The order of the levels of a Coulomb potential with core polarization

In the continuum in three dimensions, H = −½∇² + V(r) in atomic units, with V(r) = −1/r − 0.5/(r² + 4)². A level's label starts with its number of radial nodes plus ℓ + 1. In what order do the lowest levels come, and how short a proof does each step have?

Bounds are rounded outwards (lower ones down, upper ones up), and each staircase's heights away from the curve that it bounds, sometimes with an extra margin. Gaps between levels come from the printed numbers.

At a fixed energy ε, w = √r times the radial function obeys w″ = Qw in the variable ln r, with Q = (ℓ + ½)² + 2r²(V − ε). By Sturm's theorem its zeros count the sector's levels below ε, and raising Q can only remove zeros. So a staircase above Q can prove that one level is below ε, and a staircase below Q that the next is above. The table lists consecutive levels from a validated integration, with the running number of states, not counting spin. It then gives the gap to the next level, between the middles of their intervals and relative to the lower one's binding energy, a separating ε, and the fewest steps found for the two staircases, with at most 60 each and round radii.

level | E between | states | gap | ε | steps
1s | −0.5154 and −0.5153 | 1 | 75% | −0.24 | 5 + 2
2p | −0.126959 and −0.126958 | 4 | 0.17% | – | none found
2s | −0.126742 and −0.126741 | 5 | 56% | −0.08 | 7 + 4
3p | −0.0560609 and −0.0560608 | 8 | 0.054% | – | none found
3s | −0.0560304 and −0.0560303 | 9 | 0.56% | – | none found
3d | −0.055717 and −0.055716 | 14 | 44% | −0.048 | 8 + 4
4p | −0.03145455 and −0.03145454 | 17 | 0.031% | – | none found
4s | −0.03144467 and −0.03144466 | 18 | 0.40% | – | none found
4d | −0.031320 and −0.031319 | 23 | – | – | –

On a step of height ±k², let a be k times its length in ln r. Then y = w′/w becomes k(y + k tanh a)/(k + y tanh a) for +k², and k(y − k tan a)/(k + y tan a) for −k². A finite first step starts w at y = k, and the last step adds a zero if it's entered with y < −k. A wall is an infinitely high step, which starts w at zero or ends the count. Each row gives the radius where a step ends, its height (proved in interval arithmetic), a, the new y and the zeros so far. The proof itself uses unrounded a and y.

For 1s < −0.24, Q = 0.25 − 2r + 0.48r² − r²/(4 + r²)², and a staircase above Q must give at least one zero:
r | height | a | y | zeros
0.4 | 0.26 | – | 0.5099 | 0
0.93 | −0.48 | 0.5845 | 0.03462 | 0
3.2 | −1.23 | 1.370 | −4.704 | 0
6.2 | 6.29 | 1.659 | 3.186 | 1
∞ | wall | – | – | 1

For 2p > −0.24, Q = 2.25 − 2r + 0.48r² − r²/(4 + r²)², and a staircase below Q must give no zeros:
r | height | a | y | zeros
21 | 0.104 | – | 0.3225 | 0
∞ | 171.927 | – | k ≈ 13.11 | 0

For 2s < −0.08, Q = 0.25 − 2r + 0.16r² − r²/(4 + r²)², and a staircase above Q must give at least two zeros:
r | height | a | y | zeros
0.31 | 0.26 | – | 0.5099 | 0
0.67 | −0.36 | 0.4624 | 0.1481 | 0
1.1 | −1.04 | 0.5056 | −0.3855 | 0
3.5 | −1.8 | 1.553 | 5.005 | 1
9 | −4.8 | 2.069 | −2.824 | 1
14 | 3.61 | 0.8395 | 80.28 | 2
∞ | wall | – | – | 2

For 3p > −0.08, Q = 2.25 − 2r + 0.16r² − r²/(4 + r²)², and a staircase below Q must give at most one zero:
r | height | a | y | zeros
1.05 | 0.28 | – | 0.5292 | 0
2.2 | −1.44 | 0.8876 | −0.6130 | 0
13 | −4.03 | 3.566 | −1.764 | 1
∞ | 3.28 | – | k ≈ 1.811 | 1

For 3d < −0.048, Q = 6.25 − 2r + 0.096r² − r²/(4 + r²)², and a staircase above Q must give at least one zero:
r | height | a | y | zeros
2.75 | 6.26 | – | 2.502 | 0
4.3 | 1.42 | 0.5327 | 1.524 | 0
5.7 | −0.61 | 0.2201 | 0.9390 | 0
7.3 | −2.05 | 0.3542 | 0.3295 | 0
13.5 | −3.25 | 1.108 | −2.405 | 0
17.5 | 0.65 | 0.2092 | −5.819 | 0
27.5 | 23.85 | 2.207 | 6.454 | 1
∞ | wall | – | – | 1

For 4p > −0.048, Q = 2.25 − 2r + 0.096r² − r²/(4 + r²)², and a staircase below Q must give at most two zeros:
r | height | a | y | zeros
1.05 | 0.21 | – | 0.4583 | 0
2.4 | −2.06 | 1.187 | −1.727 | 0
21 | −8.18 | 6.204 | −1.430 | 2
∞ | 2.58 | – | k ≈ 1.606 | 2